Bottom of the lowest band, from local energies, in a base-centred orthorhombic lattice with space group Cmce

A particle in the infinite continuum has H = −∇² + V, where

V = 1.5 C₁ + 1.5 C₂
C₁ = cos x cos y cos z
C₂ = cos x sin y sin 2z

The coordinates are the phases bᵢ·r of the conventional cell's reciprocal basis, so ∇² = ∂x² + 1.5∂y² + 0.5∂z², with energies in units of ħ²b₁²/2m. Reciprocal vectors G = (h, j, l) have integer entries with h + j even, and |G|² = h² + 1.5j² + 0.5l². Bound the least energy E₀, which is measured from V's mean.

Bounds and percentage ranges are rounded outwards (lower limits down, upper ones up). Percentages come from the printed numbers.

Term by term V ≥ −(1.5×1 + 1.5×1) = −3, and subdividing the cell proves V ≥ v = −1.88. To improve on E₀ ≥ −1.88, write H = (∇ + ∇S)†·(∇ + ∇S) + ε, with S real and periodic. Here ε = V + ∇²S − |∇S|² is the local energy of exp(−S). The first term is nonnegative and annihilates exp(−S), so min ε ≤ E₀ ≤ max ε (Barta).

Build S from C₁ and C₂. Each symmetrized wave C below has −∇²C = tC, so its coefficient in ∇Cᵢ·∇Cⱼ is that in CᵢCⱼ times (tᵢ + tⱼ − t)/2.

wave | t | size at most
C₁ | 3 | 1
C₂ | 4.5 | 1
C₃ = cos 2z | 2 | 1
C₄ = cos 2x | 4 | 1
C₅ = cos 2x cos 2z | 6 | 1
C₆ = cos 2y | 6 | 1
C₇ = sin 2y sin z | 6.5 | 1
C₈ = cos 2y cos 2z | 8 | 1
C₉ = cos 4z | 8 | 1
C₁₀ = cos 2x cos 2y | 10 | 1
C₁₁ = cos 2x sin 2y sin z | 10.5 | 1
C₁₂ = sin 2y sin 3z | 10.5 | 1
C₁₃ = cos 2x cos 2y cos 2z | 12 | 1
C₁₄ = cos 2x cos 4z | 12 | 1
C₁₅ = cos 2y cos 4z | 14 | 1
C₁₆ = cos 2x sin 2y sin 3z | 14.5 | 1
C₁₇ = cos 2x cos 2y cos 4z | 18 | 1

C₁² = 1/8 + (1/8) C₃ + (1/8) C₄ + (1/8) C₅ + (1/8) C₆ + (1/8) C₈ + (1/8) C₁₀ + (1/8) C₁₃, so |∇C₁|² = 3/8 + (1/4) C₃ + (1/8) C₄ − (1/8) C₈ − (1/4) C₁₀ − (3/8) C₁₃
C₁C₂ = (1/8) C₇ + (1/8) C₁₁ + (1/8) C₁₂ + (1/8) C₁₆, so ∇C₁·∇C₂ = (1/16) C₇ − (3/16) C₁₁ − (3/16) C₁₂ − (7/16) C₁₆
C₂² = 1/8 + (1/8) C₄ − (1/8) C₆ − (1/8) C₉ − (1/8) C₁₀ − (1/8) C₁₄ + (1/8) C₁₅ + (1/8) C₁₇, so |∇C₂|² = 9/16 + (5/16) C₄ − (3/16) C₆ − (1/16) C₉ + (1/16) C₁₀ + (3/16) C₁₄ − (5/16) C₁₅ − (9/16) C₁₇

For S = s₁C₁ + s₂C₂, ε has mean −0.375 s₁² − 0.5625 s₂², and its terms include C₁ times 1.5 − 3 s₁ and C₂ times 1.5 − 4.5 s₂.

The coefficients 0.5 and 1/3 would make ∇²S cancel V. Tuned for a term-by-term estimate, S = 0.5 C₁ + 0.33 C₂ gives
ε = −0.15500625 + 0.015 C₂ − 0.0625 C₃ − 0.06528125 C₄ + 0.02041875 C₆ − 0.020625 C₇ + 0.03125 C₈ + 0.00680625 C₉ + 0.05569375 C₁₀ + 0.061875 C₁₁ + 0.061875 C₁₂ + 0.09375 C₁₃ − 0.02041875 C₁₄ + 0.03403125 C₁₅ + 0.144375 C₁₆ + 0.06125625 C₁₇.
The waves add up to at most 0.7552 in size, so E₀ ≥ −0.911.

Tuned for the true minimum, S = 0.39 C₁ + 0.28 C₂ gives
ε = −0.1011375 + 0.33 C₁ + 0.24 C₂ − 0.038025 C₃ − 0.0435125 C₄ + 0.0147 C₆ − 0.01365 C₇ + 0.0190125 C₈ + 0.0049 C₉ + 0.033125 C₁₀ + 0.04095 C₁₁ + 0.04095 C₁₂ + 0.0570375 C₁₃ − 0.0147 C₁₄ + 0.0245 C₁₅ + 0.09555 C₁₆ + 0.0441 C₁₇.
Subdivision proves −0.464 ≤ ε ≤ 0.36 everywhere.

Since min ε is concave in S, it can be maximized numerically, and then proved by subdivision. The listed waves join S in order of their terms' sizes in the last ε above. The shortfall is measured from the upper end of −0.15743 ≤ E₀ ≤ −0.15742, which Ritz's method and a Schur complement give in 588 fully symmetric functions (the ground state is positive, so it has that symmetry).

waves in S | rounded coefficients of C₁, C₂ | E₀ ≥ | relative shortfall | time
C₁ and C₂ | 0.39, 0.28 | −0.464 | 195% | 0.1 s
+ C₁₃, C₁₆ | 0.44, 0.31 | −0.355 | 126% | 0.3 s
+ C₄, C₁₁, C₁₇ | 0.46, 0.32 | −0.284 | 80% | 1.0 s
+ C₃, C₈, C₁₀, C₁₂, C₁₅ | 0.48, 0.33 | −0.216 | 37% | 4.5 s
+ C₅, C₆, C₇, C₉, C₁₄ | 0.49, 0.33 | −0.195 | 24% | 0.8 s
+ 17 more from the previous row's ε | 0.50, 0.33 | −0.1639 | 4.1% | 1.3 s

Add one wave to C₁ and C₂ and optimize again, for six of the 15 others. C₄ with a rounded coefficient of −0.025 gives E₀ ≥ −0.371 (removing 30% of the shortfall), C₁₃ with 0.0097 gives −0.401 (21%) and C₁₇ with 0.0032 gives −0.431 (11%). C₁₁, C₁₂ and C₁₆ each remove little or nothing.

Second-order perturbation theory gives −1.5²×(1/8)/3 − 1.5²×(1/8)/4.5 ≈ −0.15625, which is provably too high, by 0.74% to 0.75% of |E₀|.